A ladder of bounds on the lowest ¹A₁, ³A₁ and ³E levels of LiH₃⁴⁺ (regular tetrahedron, R = 2.5 bohr)

Two electrons move in the continuum around fixed nuclei: Li, H(1), H(2) and H(3) form a regular tetrahedron of edge R, where R = 2.5. In atomic units Ĥ = h₁ + h₂ + 1/r₁₂, with h = −∇²/2 − 3/r_Li − 1/r_H(1) − 1/r_H(2) − 1/r_H(3). Energies omit the nuclear repulsion, 3·1/2.5 + 3·3/2.5 = 4.8. The point group is C3v, with Li at (0, 0, 1.02), H(1) at (1.44, 0, −1.02), H(2) at (−0.72, 1.25, −1.02) and H(3) at (−0.72, −1.25, −1.02). In each of the sectors ¹A₁ (totally symmetric), ³A₁ and ³E (transforming like x), the levels are E₀ ≤ E₁ ≤ …, with each multiplet counted once. Enclose E₀.

Bounds are rounded outwards (lower ones and ρ down, upper ones up). Percentage gaps come from the printed numbers.

The simplest bound unites the centres. With the hydrogen-like g_A = −∇²/2 − 6/r_A, h = (1/2)g_Li + (1/6)g_H(1) + (1/6)g_H(2) + (1/6)g_H(3), so dropping the repulsion and filling each g's shells gives at least −36 for singlets (1s²) and −22.5 for triplets (1s 2s). The states of h below −1.44 are counted by the eigenvalues above 1 of its Birman–Schwinger kernel. Expanding that in 1540 Sturmians, with a bound on the rest, shows that eigenvalue number 12 is at most 0.943, so there are only 11: 5×a₁ + 3×e. Gaussian orbitals |i⟩ approximate those, and 2×e + 3×a₁ more, marked °, allow for correlation. Bounds on their residuals prove h ≥ Σ eᵢ|i⟩⟨i| − 1.44(1 − P), where P projects on all 18. These are the main ones used below, with their radius about the centre of charge, their mean inverse distance from each kind of centre (which shows where they sit) and their e:

orbital | √⟨r²⟩ | ⟨1/r_Li⟩ | ⟨1/r_H(1)⟩ | e
1a₁ | 1.15 | 2.99 | 0.40 | −5.706
2a₁ | 1.54 | 0.64 | 0.66 | −2.888
1e | 1.82 | 0.63 | 0.55 | −2.436
3a₁ | 2.37 | 0.80 | 0.33 | −2.041
2e | 2.1 | 0.61 | 0.55 | −1.938
4a₁ | 2.1 | 0.66 | 0.53 | −1.932
3e | 2.6 | 0.42 | 0.43 | −1.556
5a₁ | 2.8 | 0.45 | 0.41 | −1.521
4e° | 2.2 | 0.78 | 0.61 | −1.173

¹A₁ has 8·9/2 (a₁⊗a₁) + 5·6/2 (e⊗e) = 51 configurations. ³A₁ has 8·7/2 (a₁⊗a₁) + 5·4/2 (e⊗e) = 38 configurations. ³E has 8·5 (a₁⊗e) + 5·4/2 (e⊗e) = 50 configurations. Without repulsion a configuration has its bare energy, the sum of its e. A state with an electron outside P is only known to lie above −5.706 − 1.44 = −7.146, a ceiling on every bound from these orbitals. Bazley's projection restores part of the repulsion: by Cauchy–Schwarz, 1/r₁₂ is at least the operator that is (Q r₁₂ Q)⁻¹ on a set Q of configurations and 0 elsewhere, so that replacement lowers every level.

Alone in Q, a configuration is lifted by 1/⟨r₁₂⟩, which is less than its true ⟨1/r₁₂⟩, while the others stay at their bare energies. The lowest few are:

sector | configuration | bare | ⟨r₁₂⟩ | bare + 1/⟨r₁₂⟩ | ⟨1/r₁₂⟩
¹A₁ | (1a₁)² | −5.706 − 5.706 = −11.412 | 0.7315 | −10.04 | 1.87
¹A₁ | 1a₁ 2a₁ | −5.706 − 2.888 = −8.594 | 2.025 | −8.10 | 0.640
¹A₁ | 1a₁ 3a₁ | −5.706 − 2.041 = −7.747 | 1.760 | −7.18 | 0.790
¹A₁ | 1a₁ 4a₁ | −5.706 − 1.932 = −7.638 | 2.393 | −7.22 | 0.642
³A₁ | 1a₁ 2a₁ | −5.706 − 2.888 = −8.594 | 2.075 | −8.11 | 0.559
³A₁ | 1a₁ 3a₁ | −5.706 − 2.041 = −7.747 | 1.827 | −7.20 | 0.661
³A₁ | 1a₁ 4a₁ | −5.706 − 1.932 = −7.638 | 2.437 | −7.23 | 0.535
³A₁ | 1a₁ 5a₁ | −5.706 − 1.521 = −7.227 | 2.862 | −6.88 | 0.416
³E | 1a₁ 1e | −5.706 − 2.436 = −8.142 | 2.021 | −7.65 | 0.592
³E | 1a₁ 2e | −5.706 − 1.938 = −7.644 | 2.257 | −7.20 | 0.561
³E | 1a₁ 3e | −5.706 − 1.556 = −7.262 | 2.722 | −6.89 | 0.419
³E | 1a₁ 4e° | −5.706 − 1.173 = −6.879 | 2.219 | −6.43 | 0.632

With Q made of all configurations of the lowest orbitals (11 s in all), each sector's first two levels are bounded as follows:

orbitals | size of Q in ¹A₁ | E₀ ≥ | E₁ ≥ | size of Q in ³A₁ | E₀ ≥ | E₁ ≥ | size of Q in ³E | E₀ ≥ | E₁ ≥
1 | 1 | −10.046 | −8.594 | 0 | −8.594 | −7.747 | 0 | −8.142 | −7.644
2 | 3 | −10.032 | −8.089 | 1 | −8.113 | −7.747 | 0 | −8.142 | −7.644
4 | 4 | −10.031 | −8.087 | 1 | −8.113 | −7.747 | 2 | −7.647 | −7.644
5 | 7 | −10.013 | −8.084 | 3 | −8.109 | −7.638 | 3 | −7.645 | −7.644
8 | 13 | −9.995 | −8.061 | 7 | −8.091 | −7.227 | 9 | −7.643 | −7.262
11 | 21 | −9.989 | −8.057 | 13 | −8.088 | −7.210 | 18 | −7.642 | ceiling
14 | 31 | −9.976 | −8.053 | 21 | −8.085 | −7.204 | 30 | −7.633 | ceiling
18 | 51 | −9.854 | −8.037 | 38 | −8.078 | −7.176 | 50 | −7.628 | ceiling

For a normalized ψ of K symmetrized correlated Gaussians, λ = ⟨Ĥ⟩ is an upper bound and r = (Ĥ − λ)ψ is the residual. If λ < ρ ≤ E₁, then (Ĥ − E₀)(Ĥ − ρ) ≥ 0, which gives Temple's E₀ ≥ λ − ‖r‖²/(ρ − λ). Even with half its kinetic energy, h is certified to stay above −11.9. So with T the electrons' kinetic energy and any s > 0, Ĥ + c ≥ (T + s)/2 for c = 23.8 + s/2. Dividing the product by Ĥ + c discounts the residual's short wavelengths, and gives the weighted bound E₀ ≥ λ − μ(ρ + c)/(ρ − λ) for a certified μ ≥ 2⟨r|(T + s)⁻¹|r⟩. Both norms are rounded up far enough to cover the rounding of λ.

¹A₁ has ρ = −8.037, s = 5 and c = 26.3:

K | λ | ‖r‖² | μ | Temple's bound | weighted bound | seconds
2 | −9.500 | 35.8 | 0.397 | −34.0 | −14.456 | 0.1
4 | −9.648 | 23.0 | 0.108 | −24.0 | −10.873 | 0.2
8 | −9.687 | 10.8 | 0.0214 | −16.24 | −9.924 | 0.4
16 | −9.6956 | 5.50 | 0.00207 | −13.02 | −9.7184 | 1.1
32 | −9.69649 | 2.11 | 0.000229 | −10.97 | −9.69902 | 3.0
64 | −9.696578 | 0.725 | 1.27×10⁻⁵ | −10.134 | −9.696718 | 11
128 | −9.6965829 | 0.329 | 1.51×10⁻⁶ | −9.895 | −9.6965996 | 42

In the last row ρ − λ = 1.6595829, so the weighted bound subtracts 1.51×10⁻⁶·18.263/1.6595829 ≤ 0.0000167.

³A₁ has ρ = −7.176, s = 5 and c = 26.3:

K | λ | ‖r‖² | μ | Temple's bound | weighted bound | seconds
2 | −7.894 | 24.0 | 0.324 | −41.4 | −16.524 | 0.1
4 | −8.021 | 17.0 | 0.0851 | −28.2 | −9.947 | 0.2
8 | −8.054 | 7.56 | 0.0197 | −16.67 | −8.484 | 0.5
16 | −8.066 | 5.08 | 0.00540 | −13.78 | −8.183 | 1.1
32 | −8.0688 | 2.21 | 0.000718 | −10.55 | −8.0842 | 3.3
64 | −8.06918 | 0.719 | 5.88×10⁻⁵ | −8.875 | −8.07044 | 11
128 | −8.069203 | 0.320 | 5.93×10⁻⁶ | −8.428 | −8.069330 | 41

In the last row ρ − λ = 0.893203, so the weighted bound subtracts 5.93×10⁻⁶·19.124/0.893203 ≤ 0.000127.

³E has ρ = −7.146, s = 5 and c = 26.3:

K | λ | ‖r‖² | μ | Temple's bound | weighted bound | seconds
2 | −7.403 | 23.5 | 0.337 | −98.9 | −32.520 | 0.1
4 | −7.548 | 16.8 | 0.0990 | −49.4 | −12.266 | 0.2
8 | −7.594 | 11.1 | 0.0330 | −32.4 | −9.005 | 0.4
16 | −7.610 | 5.10 | 0.00777 | −18.7 | −7.931 | 1.2
32 | −7.6144 | 2.68 | 0.00132 | −13.34 | −7.6684 | 3.6
64 | −7.61498 | 0.917 | 0.000158 | −9.58 | −7.62144 | 11
128 | −7.61504 | 0.462 | 2.55×10⁻⁵ | −8.601 | −7.61609 | 40

In the last row ρ − λ = 0.46904, so the weighted bound subtracts 2.55×10⁻⁵·19.154/0.46904 ≤ 0.00105.

Here are the lower bounds together. In brackets is each one's gap to the best upper bound, relative to the ionization energy (the ion's ground energy, from a separate trial function, less this level's upper bound: −5.705 + 9.696 = 3.991 for ¹A₁, −5.705 + 8.069 = 2.364 for ³A₁, −5.705 + 7.615 = 1.910 for ³E).

method | ¹A₁ | ³A₁ | ³E
united centres | −36 (659%) | −22.5 (610%) | −22.5 (779%)
bare | −11.412 (43%) | −8.594 (22%) | −8.142 (28%)
Bazley, one configuration | −10.046 (8.8%) | −8.113 (1.9%) | −7.648 (1.7%)
Bazley, 18 orbitals | −9.854 (3.9%) | −8.078 (0.37%) | −7.628 (0.68%)
Temple | −9.895 (5.0%) | −8.428 (15%) | −8.601 (52%)
weighted | −9.6965996 (0.00042%) | −8.069330 (0.0054%) | −7.61609 (0.055%)
E₀ ∈ | [−9.6965996, −9.6965829] | [−8.069330, −8.069203] | [−7.61609, −7.61504]

³A₁ − ¹A₁ is in [1.6272529, 1.6273966], and the first row whose bound on ³A₁ proves that order is "bare". ³E − ¹A₁ is in [2.0804929, 2.0815596], and the first row whose bound on ³E proves that order is "bare". Adding 4.8 for the centres puts ¹A₁ above −4.897, at least 2.325 above separated ground-state Li⁺ + H⁺ + H⁺ + H⁺ (at most −(3 − 5/16)² ≤ −7.222, by a screened 1s² trial function). Adding 4.8 for the centres puts ³A₁ above −3.270, at least 1.730 above separated ground-state Li²⁺ + H + H⁺ + H⁺ (−9/2 − 1/2 = −5). The lowest triplet is ³A₁, as the same methods give ³E ≥ −7.61609 and at least −7.146 in every other sector. The last trial functions have these means, which are not bounds (Σ runs over the electrons, and equivalent centres are averaged):

state | kinetic energy | r₁₂ | 1/r₁₂ | Σ1/r_Li | Σ1/r_H(1)
¹A₁ | 7.226 | 0.872 | 1.556 | 5.347 | 0.812
³A₁ | 5.282 | 2.30 | 0.491 | 3.533 | 1.081
³E | 5.411 | 2.42 | 0.471 | 3.471 | 1.028